A quantum dot of six unit cubes in two layers

Layer 1:
· · A
B C D
E · ·

Layer 2:
· · ·
· F ·
· · ·

Layers are stacked along z, with x to the right and y up the page. Bound the lowest eigenvalue λ of the continuum −∇² in the union of A to F, with ψ = 0 on its surface. Then bound the probabilities of some well-occupied cubes.

Bounds, including those on probabilities, are rounded outwards (lower ones down, upper ones up). Gaps and the probabilities' ranges come from the printed bounds.

Enlarging the dot lowers λ, so the enclosing 3×3×2 box gives λ ≥ π²(1/9 + 1/9 + 1/4) ≥ 4.660. The ball of the same volume 6, with a radius just under 1.1273, lies lower too (Faber–Krahn), so λ ≥ π²/1.1273² ≥ 7.766. Along a wall-to-wall chord of length ℓ, the kinetic energy is at least π²/ℓ² per unit probability. Summed over the axis-parallel chords through a point, 1/ℓ² is 1/9 + 1/4 + 1 = 49/36 in B, C and D; 1/4 + 1 + 1 = 9/4 in A, E and F. So λ ≥ 49π²/36 ≥ 13.43.

A plane section, which costs at least its own lowest level (certified separately), can replace two of the chords. Each cube then pays for its section and for the chord normal to it.

normal | sections and their lower bounds | a cheapest cube | λ ≥
x | AD, BE, CF 12.33 | B: 12.33 + π²/9 | 13.42
y | BCDF 8.10; A, E 19.73 | B: 8.10 + π²/4 | 10.56
z | ABCDE 8.98; F 19.73 | C: 8.98 + π²/4 | 11.44

The inscribed 3×1×1 box BCD gives λ ≤ 19π²/9 ≤ 20.84. A better trial state mixes the normalized ground states of four boxes, each extended by zero: u₁ on BCD (3×1×1, level 20.84), u₂ on AD (1×2×1, level 22.21), u₃ on BE (1×2×1, level 22.21) and u₄ on CF (1×1×2, level 22.21). Where they overlap, (∫uᵢuⱼ, ∫∇uᵢ·∇uⱼ) is (0.214, 2.89) for u₁u₂ and u₁u₃; (0.429, 5.78) for u₁u₄. These are rounded to the safe side, and ψ = 10u₁ + 3u₂ + 3u₃ + 6u₄ has ∫ψ² ≥ 231.16 and ∫|∇ψ|² ≤ 4323.74, so λ ≤ 18.71.

Hersch's method gives each shared face its own number p, and adds p∫ψ² over that face to the energy on one side and −p∫ψ² on the other, which changes nothing in total. Each cube then separates into intervals with these Robin coefficients at their ends (∞ at walls), and λ is at least the lowest cube's level. The table gives each interval's two coefficients and its ground state, with rounded constants and coordinates measured within the cube, and adds up the exact levels, each rounded down.

cube | x ends: ground state | y | z | level ≥
A | (∞, ∞): sin(πx) | (−1.9, ∞): sinh(1.80(1−y)) | (∞, ∞): sin(πz) | 9.86 − 3.24 + 9.86 = 16.48
B | (∞, −0.6): sin(1.05x) | (1.9, ∞): sin(2.27(1−y)) | (∞, ∞): sin(πz) | 1.10 + 5.14 + 9.86 = 16.10
C | (0.6, 0.6): cos(1.04x − 0.52) | (∞, ∞): sin(πy) | (∞, 1.9): sin(2.27z) | 1.08 + 9.86 + 5.14 = 16.08
D | (−0.6, ∞): sin(1.05(1−x)) | (∞, 1.9): sin(2.27y) | (∞, ∞): sin(πz) | 1.10 + 5.14 + 9.86 = 16.10
E | (∞, ∞): sin(πx) | (∞, −1.9): sinh(1.80y) | (∞, ∞): sin(πz) | 9.86 − 3.24 + 9.86 = 16.48
F | (∞, ∞): sin(πx) | (∞, ∞): sin(πy) | (−1.9, ∞): sinh(1.80(1−z)) | 9.86 + 9.86 − 3.24 = 16.48

Hence λ ≥ 16.08, set by C, which beats the planes' 13.42. Subdividing tightens this. Each row below uses the optimal p on its grid for the lower bound, and Rayleigh–Ritz with piecewise triquadratic functions for the upper one. Graded parts grow as 1:3:5 from both ends.

parts per side | numbers p | functions | lower | upper | gap/upper | time
1 | 5 | 11 | 16.18 | 17.76 | 8.9% | 10 ms
2 equal | 92 | 207 | 16.46 | 17.52 | 6.1% | 30 ms
4 equal | 944 | 2303 | 16.88 | 17.36 | 2.8% | 0.2 s
4 graded | 944 | 2303 | 17.01 | 17.34 | 1.9% | 0.2 s
6 graded | 3420 | 8591 | 17.14 | 17.32 | 1.0% | 0.9 s

Add a potential ±v where the ground state has probability P. As a trial state it gives λ(±v) ≤ λ ± vP, so with λ ≤ 17.32, Hersch's lower bounds on λ(+v) and λ(−v) confine P.

place | v | λ(+v) ≥ | λ(−v) ≥ | proved range of P | best trial state
C | 5 | 19.01 | 13.85 | 33.8% to 69.4% | 53.9%
B | 5 | 17.44 | 15.22 | 2.4% to 42.0% | 16.0%
F | 5 | 17.36 | 16.18 | 0.8% to 22.8% | 9.6%